Lower bounds from smaller clusters, for charges (+6, −2, −3, −1) of masses (5, 5, 1.5, 1) in a plane

Four point charges move in a continuous plane, with H = Σ pᵢ²/2mᵢ + Σᵢ<ⱼ qᵢqⱼ/rᵢⱼ and ħ = 1. Particles 1 to 4 have charges +6, −2, −3, −1 and masses 5, 5, 1.5, 1. E is the bottom of the spectrum, at zero total momentum. Labels such as 12 name groups of particles. Bound E by splitting H.

Bounds are rounded outwards (lower ones down, upper ones up). Gaps, and percentages of them, come from the printed numbers.

If H is split into pieces, E is at least the sum of their ground energies. An attraction −g/r with kinetic energy νk²/2, where the momentum k is conjugate to the separation, has the ground energy −2g²/ν. An isolated pair has ν = 1/mᵢ + 1/mⱼ:
attracting pairs | g | ν | energy alone
12 | 12 | 0.4 | −720
13 | 18 | 13/15 | −747.7
14 | 6 | 1.2 | −60

Drop the repulsions (23, 24, 34) and divide each particle's kinetic energy equally among its attractions. Rounded down, the pairs get ν₁₂ = 4/15; ν₁₃ = 11/15; ν₁₄ = 16/15, so E ≥ −2[144/(4/15) + 324/(11/15) + 36/(16/15)] ≥ −2031.2. Better, particle 1 gives all to 12. Then ν₁₂ = 0.4; ν₁₃ = 2/3; ν₁₄ = 1, and E ≥ −2[144/0.4 + 324/(2/3) + 36/1] = −1764.0.

At zero total momentum p₁ can be eliminated, and any combination Σcₙpₙ with cⱼ − cᵢ = 1 (and c₁ = 0) is conjugate to the separation of i and j. A semidefinite program picks
k₁₂ = p₂ + 0.253p₃ + 0.433p₄, ν₁₂ = 0.387
k₁₃ = 0.121p₂ + p₃ + 0.173p₄, ν₁₃ = 0.841
k₁₄ = 0.013p₂ + 0.011p₃ + p₄, ν₁₄ = 1.101
To three decimals, Σνk² is 0.399p₂² + 0.866p₃² + 1.199p₄² + 0.4p₂·p₃ + 0.399p₂·p₄ + 0.4p₃·p₄, and twice the kinetic energy is 0.4p₂² + 0.867p₃² + 1.2p₄² + 0.4p₂·p₃ + 0.4p₂·p₄ + 0.4p₃·p₄. Unrounded, the latter minus the former is positive semidefinite. So E ≥ −2[144/0.387 + 324/0.841 + 36/1.101] ≥ −1580.1.

A triple can also keep part of a repulsion. Each takes a positive part of the kinetic form, which fixes its three ν (rounded here, with their shares of the isolated values; the rest of each is spent in triples that lack that pair). Its energy is at least inf (hφ)/φ for its Hamiltonian h and any φ > 0 (Barta). Here log φ is a polynomial of 255 terms in compactified distances, and Bernstein expansions verify the infimum. With optimized shares:
123: potential −11.4/r₁₂ − 17.1/r₁₃ + 6/r₂₃, with ν₁₂ = 0.3785 (95%), ν₁₃ = 0.8175 (94%), ν₂₃ = 0.8050 (93%). Its pair 13 alone would have −715.4, and the triple is above −1101.50.
124: potential −0.6/r₁₂ − 2.34/r₁₄ + 2/r₂₄, with ν₁₂ = 0.02141 (5.4%), ν₁₄ = 0.33407 (28%), ν₂₄ = 0.32067 (27%). Its pair 12 alone would have −33.63, and the triple is above −34.78.
134: potential −0.9/r₁₃ − 3.66/r₁₄ + 3/r₃₄, with ν₁₃ = 0.04890 (5.6%), ν₁₄ = 0.77273 (64%), ν₃₄ = 0.75649 (45%). Its pair 14 alone would have −34.67, and the triple is above −35.40.
So E ≥ −1101.50 − 34.78 − 35.40 ≥ −1171.7.

From above, 200 correlated Gaussians give E ≤ −1165.9, in ball arithmetic. Relative to that energy:
pieces | E ≥ | gap | seconds
pairs, equal shares | −2031.2 | 74% | –
pairs, tuned shares | −1764.0 | 51% | –
pairs, mixed momenta | −1580.1 | 36% | 0.04
triples | −1171.7 | 0.50% | 93
Thus −1171.7 ≤ E ≤ −1165.9, from the row for triples. Triples close 99% of the gap that pairs leave.

The rest is uncertified. The triples' own trial energies add up to −1165.8, so all of their gap could come from bounding them, and not from the splitting. With the repulsions dropped, the best triples would give about −1570. In the Gaussian state the repulsion is 292 (23), 8.52 (24) and 12.5 (34), or 76% of the pairs' gap of 414.2. Each triple's mean in that state exceeds its bound. The last column is the loss, relative to |E|, of the best splitting without that triple and its copies.
triple | mean | excess, over all copies | loss without it
123 | −1097.84 | 3.66 | 30%
124 | −34.06 | 0.72 | 1.4%
134 | −34.03 | 1.37 | 2.4%

The relaxations' optimal ⟨1/r⟩, beside the Gaussian state's:
pairs | coupling | pairs' optimum | triples' optimum | Gaussians
12 | −12 | 124 | 110 | 111
13 | −18 | 85.6 | 71 | 71.6
14 | −6 | 21.8 | 5.1 | 4.33
23 | +6 | dropped | 48 | 48.6
24 | +2 | dropped | 4.6 | 4.26
34 | +3 | dropped | 4.4 | 4.18